Weighted clusters for the spin-1/2 Heisenberg model on the square-kagome lattice with centred squares, J = (1, 1, 1)

Spins 1/2 sit on the infinite square-kagome lattice with centred squares. Its 2D cell has seven sites (A1 to A4, B1, B2, C), and B1(0,−1) is B1 shifted by (0,−1) cells. Each cell's 16 bonds form three symmetry classes:
class 1, J₁ = 1: A1–B1, A1–B2, A2–B1(0,−1), A2–B2(1,0), A3–B1(0,−1), A3–B2, A4–B1, A4–B2(1,0) (making a connected net)
class 2, J₂ = 1: A1–A3, A1–A4, A2–A3, A2–A4 (making squares)
class 3, J₃ = 1: A1–C, A2–C, A3–C, A4–C (spokes, making four-arm stars)
H = Σ J Sᵢ·Sⱼ counts each bond once, with ħ = 1. Bound the ground-state energy per site, e.

Bounds are rounded outwards (lower ones down, upper ones up). Unless stated otherwise, gaps and percentages come from the printed numbers.

Let c₁, c₂, c₃ be the means of ⟨S·S⟩ over each class. Then e = (8/7)c₁ + (4/7)c₂ + (4/7)c₃. Adding angular momenta shows 4c₃ ≥ −3/2 on a four-arm star (C, A1, A2, A3, A4) and 2c₁ + c₂ ≥ −3/4 on a triangle (A1, A3, B2). Multiplying by 1/7 and 4/7 and summing gives e ≥ −0.6429.

Any state bounds e from above. These repeat a unit along the given cell vectors, perhaps with commuting or disjoint gates on top, so that interval arithmetic can evaluate them on the infinite lattice.
optimized unit | repeated by | e ≤
seven unentangled spins | (1,0) (0,1) | −0.3035
seven spins with 16 commuting gates exp(−iθSᶻSᶻ), one a bond, in local axes | (1,0) (0,1) | −0.4429
one 14-site cluster | (1,1) (1,−1) | −0.4674
one 14-site cluster joined by two 4-site gates | (1,1) (1,−1) | −0.4801

For Anderson's cluster bound, spread one cell's total couplings, 8 for c₁, 4 for c₂ and 4 for c₃, over the matching terms in a cluster, to make an operator W. Averaged over its symmetry copies, ⟨W⟩ = 7e in the ground state, so e ≥ λ/7 for its lowest eigenvalue λ. The weights can be tuned, and other terms added with weights that cancel over equivalent places, since neither changes that average. These are six of 47 clusters tried with tuned weights, each the best trade-off of bound and simplicity in its size range, except III, picked as a weaker contrast:
I, a triangle with one of its five neighbours and two further sites: A1, A4, C, B1, A2(0,1), A3(0,1)
II, a triangle with three of its five neighbours and two further sites: A1, A4, C, B1, A2, A3, A2(0,1), A3(0,1)
III, C with its four neighbours and four further sites: C, A1, A2, A3, A4, B1, B2, B1(0,−1), B2(1,0)
IV, a triangle with its five neighbours and three further sites: A1, A4, C, B1, A2, A3, B1(0,−1), B2, B2(1,0), A2(0,1), A3(0,1)
V, A1 with its five neighbours and seven further sites: A1, C, A2, A3, A4, B1, B2, B1(0,−1), B2(1,0), A3(0,1), A4(−1,0), A2(−1,0), A2(0,1)
VI, B1 with its four neighbours and ten further sites: B1, A1, A4, A2(0,1), A3(0,1), C, C(0,1), A2, A3, A1(0,1), A4(0,1), B2, B2(1,0), B2(0,1), B2(1,1)

The table has certified lower bounds on e, with the number of free weights in brackets. The gap is from a row's best bound to the best trial state's energy, relative to that energy's magnitude, 0.4801.
cluster | sites | bonds by class | equal weights | tuned weights | added pair terms | added four-site terms | gap | seconds
I | 6 | 4+2+2 | −0.7143 | −0.5715 (2) | none free | −0.5715 (5) | 19% | <0.1
II | 8 | 4+5+4 | −0.6037 | −0.5444 (5) | none free | −0.5414 (13) | 13% | 0.1
III | 9 | 8+4+4 | −0.5733 | none free | none free | none free | 19% | <0.1
IV | 11 | 10+5+4 | −0.5814 | −0.5222 (8) | −0.5215 (15) | −0.5190 (157) | 8.1% | 41
V | 13 | 12+6+4 | −0.5874 | −0.5167 (9) | −0.5132 (24) | not run | 6.9% | 2
VI | 15 | 12+8+8 | −0.5877 | −0.5185 (5) | −0.5157 (8) | not run | 7.4% | 13
On V, tuned weights close 66% of the gap from −0.5874 and added pair terms 3.3%. The 8 sites of II beat the 9 of III by 0.0319.

Number the sites of V from 1 to 13. Each row's terms share its weight evenly.
for | terms | equal weight | mean in a ground state of that W | tuned weight
c₁ | 1–6, 1–7 | 4/3 | −0.418 | 2.32
c₁ | 3–8, 3–9 | 4/3 | −0.418 | 0.621
c₁ | 4–7, 5–6 | 4/3 | −0.418 | 2.015
c₁ | 4–8, 5–9 | 4/3 | −0.418 | 0.722
c₁ | 6–10, 7–11 | 4/3 | 0.000 | 1.161
c₁ | 6–13, 7–12 | 4/3 | 0.000 | 1.161
c₂ | 1–4, 1–5 | 4/3 | 0.168 | 2.225
c₂ | 3–4, 3–5 | 4/3 | 0.168 | 1.221
c₂ | 10–13, 11–12 | 4/3 | −0.750 | 0.554
c₃ | 1–2 | 1 | −0.333 | 1.094
c₃ | 2–3 | 1 | −0.333 | 0.911
c₃ | 2–4, 2–5 | 2 | −0.333 | 1.995
Equal weights let c₂ be −0.750 on 10–13 but 0.168 on the equivalent 3–4. Tuning gives these two terms the weights 0.28 and 0.61, and both means become −0.042 in a mixture of the tuned W's lowest states. For total Sᶻ = 1/2, 3/2, 5/2, 7/2, 9/2, W's lowest levels are −3.6168, −3.6000, −3.4403, −2.7887, −1.3518, and no other sector goes below the least of them. With these rounded weights, interval Cholesky factorization proves W ≥ −3.6169, so e ≥ −0.5167.

That optimum still tells apart operators that the lattice makes equivalent. Added terms equalize the sets (a) and (b) in turn, each the best of up to four tried, using five of the 15 further free weights.
set | added terms | mean just before its turn | weight
(a) | S·S on 6–7 | 0.113 | −0.234
(a) | S·S on 6–9, 7–8 | 0.174 | 0.21
(a) | S·S on 8–9 | 0.146 | 0.024
(b) | S·S on 1–8, 1–9 | −0.059 | −0.054
(b) | S·S on 3–6, 3–7 | −0.048 | 0.121
(b) | S·S on 4–6, 5–7 | −0.062 | −0.031
(b) | S·S on 4–9, 5–8 | −0.069 | −0.036
The twelve earlier weights are now 2.089, 0.822, 2.021, 0.821, 1.124, 1.123, 2.04, 1.476, 0.484, 1.038, 0.983, 1.979. With this rounding, W ≥ −3.6073, so e ≥ −0.5154, a gain of 0.0013. With unrounded weights, the two steps bring 91% and 9% of the gain. The table's −0.5132 comes from a separate certificate, with all 24 free weights tuned to seven decimals.

The best lower bound is the table's entry for V with added pair terms, whose certificate isn't printed. So −0.5132 ≤ e ≤ −0.4801, which is 0.1766 to 0.2097 below the unentangled state's −0.3035. Diagonalizing 14 sites with periods (1,1) (1,−1) gives an uncertified −0.5179, which the lower bound rules out for the infinite lattice.
uncertified mean | optimum of cluster V | best trial state | difference × coefficient in e
c₁ | −0.2872 | −0.2627 | 0.0280
c₂ | −0.0432 | −0.0314 | 0.0067
c₃ | −0.2803 | −0.2834 | −0.0018
The last column adds up to 0.0329, which differs from cluster V's gap of 0.0331 owing to rounding.

Retuning cluster V, without added terms, at other values of J₃ gives these bounds, beside its uncertified means:
J₃ | e ≥ | c₁ | c₂ | c₃
0.25 | −0.4069 | −0.27 | −0.12 | −0.20
0.5 | −0.4397 | −0.28 | −0.09 | −0.25
0.75 | −0.4772 | −0.29 | −0.06 | −0.27
1.25 | −0.5575 | −0.29 | −0.03 | −0.29
1.5 | −0.5994 | −0.30 | −0.002 | −0.30
2 | −0.6940 | −0.36 | 0.22 | −0.36
Used as a trial state at another J₃, the original ground state has energy e + ((4/7)c₃)(J₃ − 1), which can't be below that row's bound. Since e ≤ −0.4801, J₃ = 2 gives c₃ ≥ (−0.6940 + 0.4801)/(4/7) ≥ −0.375 and J₃ = 0.25 gives c₃ ≤ (−0.4069 + 0.4801)/(−3/7) ≤ −0.170.